Freezing one spin at a time: a lower bound for an acyclic C₁₄H₁₆ dication in the Hubbard model

The neutral parent is C₁₄H₁₆, with the SMILES [CH2]C=C(C=C)C=CC(=C)C(=C)C([CH2])=C. Its 14 carbons, numbered in that order, have one π orbital each, and the 13 bonds are 1–2–3–4–5, 6–7–8–9, 10–11, 12–13, 3–6, 8–10, 10–12 and 12–14. The Hamiltonian is H = −t Σ hᵢⱼ + U Σ nᵢ↑nᵢ↓, where hᵢⱼ = Σσ (c†ᵢσ cⱼσ + h.c.) hops along a bond. Here t = 1 and U = 2, so energies are in units of t.

We bound E₀, the lowest energy of this finite lattice model with 12 π electrons, from below using only 14×14 matrices.

Bounds are rounded outwards (lower ones down, upper ones up), unless marked “about”. Gaps and percentages come from the printed numbers.

The Hückel levels are ±2.200, ±1.972, ±1.477, ±1, ±0.882, ±0.560 and 0 (twice), so 12 free electrons close a shell below a gap of 0.560. Minimizing the one-body part and the interaction separately gives about −16.18. From above, the best determinant found, which breaks spin symmetry with |n↑ − n↓| up to 0.48, gives −10.935 and a matrix-product state of bond dimension 200 gives E₀ ≤ −11.936, a correlation energy of 1.001.

Every multiplet has a state with six electrons of each spin. Write H = H↑ + H↓, where H↑ has the up spins' one-body terms and half of the interaction. The down electrons don't move in H↑ (a Falicov–Kimball model), so its minimum is found by freezing them on six atoms, raising those by 1, and filling the lowest six levels. H↓ has the same minimum. There are 3,003 patterns, in 1,355 symmetry classes, and all were bounded in interval arithmetic in 0.1 s. These are the lowest eight and the highest two. A bond is cut if just one of its ends holds a frozen electron.

frozen on | equivalent patterns | bonds cut | moving electrons there | energy ≥
{1, 5, 7, 9, 13, 14} | 1 | 7 | 1.18 | −6.4867
{1, 3, 5, 9, 13, 14} | 1 | 8 | 1.20 | −6.4731
{1, 3, 7, 9, 13, 14} | 2 | 9 | 1.25 | −6.4498
{1, 5, 9, 10, 13, 14} | 1 | 8 | 1.20 | −6.4344
{1, 3, 5, 7, 13, 14} | 1 | 9 | 1.29 | −6.4274
{1, 7, 9, 10, 13, 14} | 2 | 9 | 1.24 | −6.4167
{1, 4, 7, 9, 13, 14} | 2 | 8 | 1.25 | −6.4026
{1, 3, 9, 10, 13, 14} | 2 | 10 | 1.28 | −6.3942
{2, 6, 8, 10, 11, 12} | 2 | 8 | not unique | −5.5206
{2, 4, 8, 10, 11, 12} | 1 | 8 | not unique | −5.5060

With {1, 5, 7, 9, 13, 14} frozen, the filled levels are −2.044, −1.886, −1.075, −0.618, −0.574 and −0.289, and the next is 0.746. Before rounding, the filled levels add up to the table's first energy, so E₀ ≥ 2×(−6.4867) = −12.9734. That closes 76% of the distance from −16.18 to the upper bound and leaves 104% of the correlation energy.

Nothing yet makes the frozen and the moving electrons share one density, as the two spins do at Sᶻ = 0 in any multiplet. Adding Σ wᵢ(nᵢ↑ − nᵢ↓) to H↑ and subtracting it from H↓ leaves H unchanged, and keeps the halves mirror images. A moving electron now pays wᵢ and a frozen one −wᵢ. The table gives mean densities per spin and atom for the pattern above, each rounded on its own, and tuned values of w, with w₁ = 0.

equivalent atoms | frozen | moving | trial state | w
1, 5 | 1 | 0.21 | 0.44 | 0
2, 4 | 0 | 0.66 | 0.47 | 0.08
3 | 0 | 0.44 | 0.41 | 0.03
6 | 0 | 0.66 | 0.46 | 0.06
7 | 1 | 0.26 | 0.42 | 0.01
8 | 0 | 0.65 | 0.47 | 0.07
9 | 1 | 0.18 | 0.44 | −0.05
10 | 0 | 0.47 | 0.49 | 0.09
11 | 0 | 0.64 | 0.47 | 0.01
12 | 0 | 0.64 | 0.42 | 0.09
13, 14 | 1 | 0.15 | 0.31 | −0.12

lowest patterns now | bonds cut | filled levels' sum ≥ | Σw over the pattern | energy ≥
{1, 3, 5, 6, 10, 13} | 9 | −6.0289 | 0.06 | −6.0889
{1, 5, 6, 8, 10, 13} | 9 | −5.9888 | 0.1 | −6.0888
{1, 4, 6, 8, 10, 13} | 10 | −5.9079 | 0.18 | −6.0879
{2, 4, 7, 9, 10, 13} | 11 | −5.9966 | 0.09 | −6.0866
{1, 2, 4, 6, 10, 13} | 9 | −5.8956 | 0.19 | −6.0856
{1, 3, 5, 10, 12, 13} | 8 | −5.9954 | 0.09 | −6.0854

So E₀ ≥ 2×(−6.0889) = −12.1778, and the gap shrinks by 77%, to 24% of the correlation energy. For other U and electron numbers N the same steps give:

U | N | a lowest pattern at w = 0 | bonds cut | E₀ ≥ | with tuned w | E₀ ≤ (determinant)
−4 | 12 | {2, 4, 6, 8, 11, 12} | 13 | −32.610 | −32.101 | −30.013
0.5 | 12 | {1, 5, 7, 9, 13, 14} | 7 | −15.198 | −14.943 | −14.847
4 | 12 | {1, 5, 7, 9, 13, 14} | 7 | −11.194 | −10.142 | −7.643
8 | 12 | {1, 5, 7, 9, 13, 14} | 7 | −9.499 | −8.308 | −5.268
16 | 12 | {1, 5, 7, 9, 13, 14} | 7 | −8.318 | −7.369 | −4.364
2 | 10 | {1, 9, 11, 13, 14} | 5 | −13.403 | −12.430 | −11.316
2 | 14 | {1, 3, 5, 7, 9, 10, 12} | 12 | −11.376 | −11.376 | −9.849